Gap of an XYZ ferromagnet at its factorizing field on the dice lattice

Spins ½ sit on the dice lattice (each hub site has 6 neighbours; each rim site has 3 neighbours). H sums a term h over the bonds: P + 2Q, where P projects on 2|↑↑⟩ − 3|↓↓⟩ and Q on the singlet. Bound the least nonzero level Δ in the limit of large tori.

All bounds are rounded outwards (lower ones down, upper ones up). The percentage width comes from the printed bounds.

In Pauli matrices, h = 3/4 − (19/26)XX′ − (7/26)YY′ − (1/4)ZZ′ − (5/52)(Z + Z′). The two uniform products of |↑⟩ ± (√6/3)|↓⟩ have zero energy, and overlap by 1/5 per site.

Upper bounds. Call one ground state's spin 0 and the orthogonal spin 1. Then h gives 01 the energy 19/13 and 11 the energy 1/13, with amplitude −7/13 for 01 ↔ 10 and −√6/13 for 01 ↔ 11. Waves of a few flips become orthogonal to both ground states on large tori. One flip spread evenly over all sites costs 4 × 12/13 = 48/13. The normalized uniform waves of one flip on hub sites, one flip on rim sites and two on bonds have the matrix [[114/13,−21√2/13,−6/13], [−21√2/13,57/13,−3√2/13], [−6/13,−3√2/13,134/13]], whose lowest level gives Δ ≤ 3.38. The best one-flip Bloch wave found gives Δ ≤ 3.42. Bloch waves of all configurations within 1 move of one flip (9 per cell, 0.03 s) give 3.38, and 99.5% of the best one's weight is on single flips. Allowing up to 4 moves gains nothing in the first 3 digits.

Lower bounds come from H² ≥ γH. In H², products of disjoint bonds are ≥ 0, and adjacent ones obey {h,h′} ≥ −c(h + h′), with c set by the worse parity sector of three spins:
on ↓↑↑, ↑↓↑, ↑↑↓, ↓↓↓: h + h′ = [[17,−13,0,−6], [−13,26,−13,0], [0,−13,17,−6], [−6,0,−6,18]]/13, {h,h′} = [[104,−221,205,−132], [−221,338,−221,156], [205,−221,104,−132], [−132,156,−132,162]]/169, c = 101/221
Also h ≤ h² ≤ 2h. So each bond is left with γ = 1 − 7 × 101/221 ≈ −2.2, which proves nothing.

Knabe's argument squares the star of bonds at each site, which counts each adjacent pair once and each h² twice. The star of 6 at hub sites has gap ≥ 1.21 and the star of 3 at rim sites has gap ≥ 1.056 (a root of 169x³ − 1352x² + 3017x − 1878). Then each bond is left with γ = 1.21 + 1.056 − 2, and Δ ≥ 0.266.
The squares of bonds have gap ≥ 1.564 (a root of 169x³ − 1859x² + 5696x − 5008). Square each instead, correct the count of h², and pay c for the adjacent pairs left over. Then each bond is left with γ = 2 × 1.564 − 2 − 3 × 101/221 ≈ −0.24, which proves nothing.

A semidefinite program instead splits H² − γH, sharing out its nearby products and each P and Q among clusters so that every cluster's operator is ≥ 0:
clusters added | shapes so far | unknown weights | Δ ≥ | seconds
three connected sites | 3 | 6 | fails (≈ −1.4) | 0.01
a site with its neighbours and all their mutual bonds | 5 | 13 | 1.04 | 0.1
loops of 4 and 6 sites | 7 | 24 | 2.54 | 0.1
all connected sets of 4 | 13 | 66 | 2.61 | 0.2
all connected sets of 5 | 40 | 376 | 3.03 | 0.8
two loops with a common bond, up to 7 sites | 42 | 408 | 3.16 | 1
Without the products of disjoint bonds, the last row would give 1.10.

So 3.16 ≤ Δ ≤ 3.38, a width of 6.5% of the upper bound.